Spin conditions in density-matrix bounds: NaC, (5e, 8o)

The bond length is set to 2.23 Å. H is the Coulomb Hamiltonian of 5 electrons in the 8 natural orbitals of a CASSCF/cc-pVDZ solution, averaged equally over ⁴A₂ and ²B₂, with 6 inner orbitals (4 a₁, 1 b₁, 1 b₂) kept full. This finite model is defined by its integrals in double precision, and its lower bounds say nothing about the continuum.

Orbitals (C2v labels; main atomic weights; outer means beyond the valence shells):
1 (a₁): C 2sσ
2 (a₁): σ; C 2p 81%, Na 3s 13%
3 (b₂), 4 (b₁): C 2pπ
5 (a₁): σ*; Na 3s 48%, C 2p 17%, non-valence 32%
6 (b₂): partly outer C pπ
7 (a₁): partly outer C sσ
8 (b₁): outer π

The determinant Φ with occupations |21110000⟩ and unpaired spins up lies at −199.5794 hartree. E is H's lowest quartet eigenvalue, in millihartree (mEh) from there, and −E will be called the correlation energy. How much does each way of imposing the spin tighten the lower bound, and can the bounds order the quartet and the doublet of this H?

Energy bounds are rounded outwards (lower ones down, upper ones up). The gaps and percentages that follow come from the printed numbers.

⟨H⟩ is linear in the one- and two-electron density matrices (the moments), so its minimum under conditions that every state obeys is a lower bound, here certified in interval arithmetic. The minimizing moments are called the optimum. With annihilators a, occupations n = a†a and their total N, ⟨B†B⟩ ≥ 0 for any linear combination B of monomials aa (D), a†a† (Q) or a†a (G). For aaa (T1) or a†aa (T2), the three-electron terms cancel in ⟨B†B + BB†⟩ ≥ 0. T2′ is ⟨B†B + CC†⟩ ≥ 0, where C is of type a†aa and B adds single annihilators to it.

Full CI (144 ⁴A₂ functions) gives a state Ψ with the leading weights |21110000⟩ 0.965, |20011100⟩ 0.0042, |10120001⟩ 0.0031, |12100001⟩ 0.0031, |10111010⟩ 0.0030, |11010110⟩ 0.0028 and occupations 1.967, 0.990, 0.991, 0.996, 0.019, 0.013, 0.012, 0.012. Ψ proves E ≤ −44.622 and is numerically exact, so a lower bound's gap to that is its own slack. The lowest doublet (²B₂, led by |22100000⟩ 0.877, |20120000⟩ 0.063) is at most −0.228 and the lowest sextet (⁶A₂, led by |11111000⟩ 0.975, |11110010⟩ 0.0085) is at most 350.0.

With only ⟨X(N − 5)⟩ = 0, for X = 1 or a†a, every spin is admitted. ⟨X(S_z − 3/2)⟩ = 0 admits every S ≥ 3/2. ⟨S²⟩ = 15/4 on spin-averaged moments admits mixtures, such as 5/8 doublet and 3/8 sextet (5/8×3/4 + 3/8×35/4 = 15/4). Those trial states give 5/8×(−0.228) + 3/8×350.0 ≈ 131.1, which is above E, so this mixture does no harm. One can also fix ⟨S²⟩ together with any S_z of the quartet. In the top component, S_z = 3/2, which is Ψ's and has 4 ↑ and 1 ↓ electrons, ⟨S₋S₊⟩ = 15/4 − 3/2×5/2 = 0, so ⟨XS₊⟩ = 0 as well.

Lower bounds on E, with gaps over the correlation energy (– was not run):
imposed | moments | DQG | DQG+T1 | DQG+T1+T2′ | seconds | ⟨S²⟩ at DQG
no spin | 352 | −65.1 (46%) | −61.63 (38%) | −45.679 (2.4%) | 0.1/0.3/2.2 | 3.57
S², averaged | 352 | −63.18 (42%) | −57.83 (30%) | −45.674 (2.4%) | 0.1/0.3/2.4 | 3.75
S_z = 3/2 alone | 876 | −46.86 (5.0%) | −45.144 (1.2%) | – | 0.9/1.7 | 3.76
S², S_z = 1/2 | 876 | −60.11 (35%) | −55.02 (23%) | – | 0.8/1.2 | 3.75
S², S_z = 3/2, S₊ | 876 | −46.589 (4.4%) | −45.134 (1.1%) | −44.642 (0.045%) | 0.7/1.7/12 | 3.75

The top component closes 89% of the averaged DQG gap.

Even in the top component, the DQG optimum violates T1, for example on orbitals 2 [σ], 4 [C 2pπ] and 8 [outer π]. For B = a₈↑a₄↑a₂↑ (braces are anticommutators), {B†, B} = n₂↑n₄↑n₈↑ + (1−n₂↑)(1−n₄↑)(1−n₈↑) = 1 − n₂↑ − n₄↑ − n₈↑ + n₂↑n₄↑ + n₂↑n₈↑ + n₄↑n₈↑ has the mean 0.0005 in Ψ, but −0.0010 in that optimum. Alone, this inequality gives E ≥ −46.541, closing 2.4% of the gap.

There too, the DQG optimum violates T2, for example on orbitals 4 [C 2pπ] and 8 [outer π]. For B = a†₄↓a₈↑a₄↑, {B†, B} = n₄↑(1−n₄↓)n₈↑ + (1−n₄↑)n₄↓(1−n₈↑) = n₄↓ − n₄↑n₄↓ + n₄↑n₈↑ − n₄↓n₈↑ has the mean 0.0006 in Ψ, but −0.0009 in that optimum. Alone, this inequality gives E ≥ −46.510, closing 4.0% of the gap.

With averaged moments, the DQG optimum violates T1, for example on orbitals 1 [C 2sσ], 2 [σ] and 5 [σ*]. Take B₁ = a₂↑a₁↓a₁↑ and B₂ = a₅↑a₂↓a₂↑.
rounded mean of | averaged Ψ | DQG
{B₁†, B₁} = n₁↑n₁↓n₂↑ + (1−n₁↑)(1−n₁↓)(1−n₂↑) = 1 − n₁↑ − n₁↓ − n₂↑ + n₁↑n₁↓ + n₁↑n₂↑ + n₁↓n₂↑ | 0.4857 | 0.5003
{B₂†, B₂} = n₂↑n₂↓n₅↑ + (1−n₂↑)(1−n₂↓)(1−n₅↑) | 0.0104 | 0.0020
{B₁†, B₂} = [n₂↑ + (1−n₂↑)]a†₁↑a†₁↓a₅↑a₂↓ = a†₁↑a†₁↓a₅↑a₂↓ | 0.0177 | 0.0402
In the last column the cross term's size exceeds the Cauchy–Schwarz limit √(0.5003×0.0020) = 0.0316. For B = B₁ − 9B₂, ⟨B†B + BB†⟩ = 0.5003 + 81×0.0020 − 18×0.0402 = −0.0613, against 1.0095 in the averaged Ψ.

The doublet is bounded with averaged moments and ⟨S²⟩ = 3/4. With the top component's bounds and the two trial energies, that encloses its height above the quartet.
conditions | doublet ≥ | at least | at most
DQG | −23.3 | −23.3 − (−44.622) = 21.322 | −0.228 − (−46.589) = 46.361
DQG+T1 | −19.88 | −19.88 − (−44.622) = 24.742 | −0.228 − (−45.134) = 44.906
DQG+T1+T2′ | −2.151 | −2.151 − (−44.622) = 42.471 | −0.228 − (−44.642) = 44.414
DQG proves that the quartet is the lower of the two in these orbitals, and the last rung pins the splitting to a width of 1.943, or 4.4% of the trial energies' difference.